Bounds on the charge gap of a C₁₂H₁₂ non-Kekulé diradical with one square in the Hubbard model

The molecule is C₁₂H₁₂, with the SMILES [CH2]C(=C)C=CC1=CC(C([CH2])=C)=C1. Its 12 carbons, numbered in that order, have one π orbital each, and the 12 bonds are 1–2–3, 4–5–…–10, 2–4, 6–12, 8–12 and 9–11. The Hamiltonian is H = −t Σ hᵢⱼ + U Σ nᵢ↑nᵢ↓, where hᵢⱼ = Σσ (c†ᵢσ cⱼσ + h.c.) hops along a bond. Here t = 1 and U = 8, so energies are in units of t.

E(N) is the lowest energy of this finite lattice model with N π electrons and any spin. We bound Δ = E(13) + E(11) − 2E(12), the model's ionization energy less its electron affinity.

Bounds are rounded outwards (lower ones down, upper ones up). Differences and percentages come from the printed numbers.

The Hückel levels are ±2.3377, ±1.8734, ±1.5166, ±0.8517 and 0 (four times), so 12 free electrons leave an open shell, with four in the four orbitals at 0. The graph is bipartite, so particle–hole symmetry gives E(13) = E(11) + 8.

energy | N = 11 | N = 12 | N = 13 | second difference
free electrons | −13.1588 | −13.1588 | −13.1588 | 0.0000
least interaction energy | 0 | 0 | 8 | 8
best determinant found (upper bounds) | −4.000 | −2.922 | 4.000 | 5.844
Lanczos vector (upper bounds) | −5.251 | −3.726 | 2.749 | 4.950

The Lanczos vectors have spins 1/2, 1 and 1/2. To prove Δ > 0, lower bounds on E(11) and E(13) must add up to more than 2×(−3.726) = −7.452. For each N we minimize ⟨H⟩ over moments for which ⟨A†B⟩ is a positive semidefinite matrix and ⟨A†(Σnᵢ − N)⟩ = 0, averaging over the eight permutations of the atoms that preserve H, and verify the dual solution in interval arithmetic. For N = 11 and 13 every multiplet has a member with total Sᶻ = ½, so that is fixed too. Rung 0 draws A and B from 1, cᵢσ, nᵢ, nᵢ↑nᵢ↓, cᵢ↑cᵢ↓ and the spins Sᵢ, and each later rung adds a family, all together with adjoints, spin-rotated images and i ↔ j.

rung | added | most moments | seconds | E(11) ≥ | E(12) ≥ | E(13) ≥ | Δ ≥ | Δ ≤
0 | – | 525 | 0.9 | −13.159 | −13.159 | −5.159 | −10.866 | 23.816
1 | nᵢ↓cᵢ↑ on the 12 atoms | 753 | 1.2 | −7.287 | −5.002 | 0.713 | 0.878 | 7.502
2 | Sᶻᵢcⱼ↑ + S⁻ᵢcⱼ↓ on the 12 bonds | 1500 | 7.5 | −6.288 | −4.237 | 1.712 | 2.876 | 5.972
3 | Sᶻᵢcₖ↑ + S⁻ᵢcₖ↓ on the 14 pairs i, k two bonds apart | 2845 | 31 | −5.932 | −3.871 | 2.068 | 3.588 | 5.240
4 | c†ᵢσ cⱼσ′ and cᵢσ cⱼσ′ on the 12 bonds | 3756 | 70 | −5.909 | −3.871 | 2.091 | 3.634 | 5.240
5 | Sᵢ×Sⱼ on the 12 bonds | 4054 | 77 | −5.909 | −3.864 | 2.091 | 3.634 | 5.226

Rung 1 is the first to prove Δ > 0. By the last, 12 electrons are favoured over both 11 and 13 for every chemical potential between −3.726 + 5.909 = 2.183 and 2.091 + 3.726 = 5.817. Rung 3 shows that the determinants' 5.844 is too high. The last brackets on the three energies are 0.658, 0.138 and 0.658 wide, which makes that on Δ 1.592 wide, or 32% of the trial states' |Δ|.

Rung 3 gives these bounds when it is told less about the sector.

rung 3 with | E(11) ≥ | E(12) ≥ | E(13) ≥ | Δ ≥ | Δ ≤
no condition on Sᶻ | −5.936 | −3.871 | 2.064 | 3.580 | 5.240
only ⟨Σnᵢ⟩ = N | −5.936 | −3.871 | 2.064 | 3.580 | 5.240

These are some of the last rung's uncertified moments, with the symmetry-averaged trial states' in brackets.

moment | N = 11 | N = 12 | N = 13
⟨n₁⟩ | 0.954 (0.972) | 1.000 (1.000) | 1.046 (1.028)
⟨n₂⟩ | 0.902 (0.921) | 1.000 (1.000) | 1.098 (1.079)
⟨n₄⟩ | 0.897 (0.864) | 1.000 (1.000) | 1.103 (1.136)
⟨n₅⟩ | 0.892 (0.851) | 1.000 (1.000) | 1.108 (1.149)
⟨n₆⟩ | 0.878 (0.801) | 1.000 (1.000) | 1.122 (1.199)
⟨n₇⟩ | 0.921 (0.925) | 1.000 (1.000) | 1.079 (1.075)
⟨n₈⟩ | 0.874 (0.868) | 1.000 (1.000) | 1.126 (1.132)
Σ⟨nᵢ↑nᵢ↓⟩ | 0.312 (0.338) | 0.417 (0.401) | 1.312 (1.338)

For other values of U rung 2 gives:

U | E(11) | E(12) | E(13) | Δ ≥ | trial Δ | Δ ≤
1 | [−11.412, −11.198] | [−11.006, −10.859] | [−10.412, −10.198] | −0.106 | 0.322 | 0.616
2 | [−10.061, −9.630] | [−9.272, −8.975] | [−8.061, −7.630] | −0.172 | 0.690 | 1.284
4 | [−8.206, −7.430] | [−6.825, −6.320] | [−4.206, −3.430] | 0.228 | 1.780 | 2.790
16 | [−4.863, −3.784] | [−2.302, −1.972] | [11.137, 12.216] | 10.218 | 12.376 | 13.036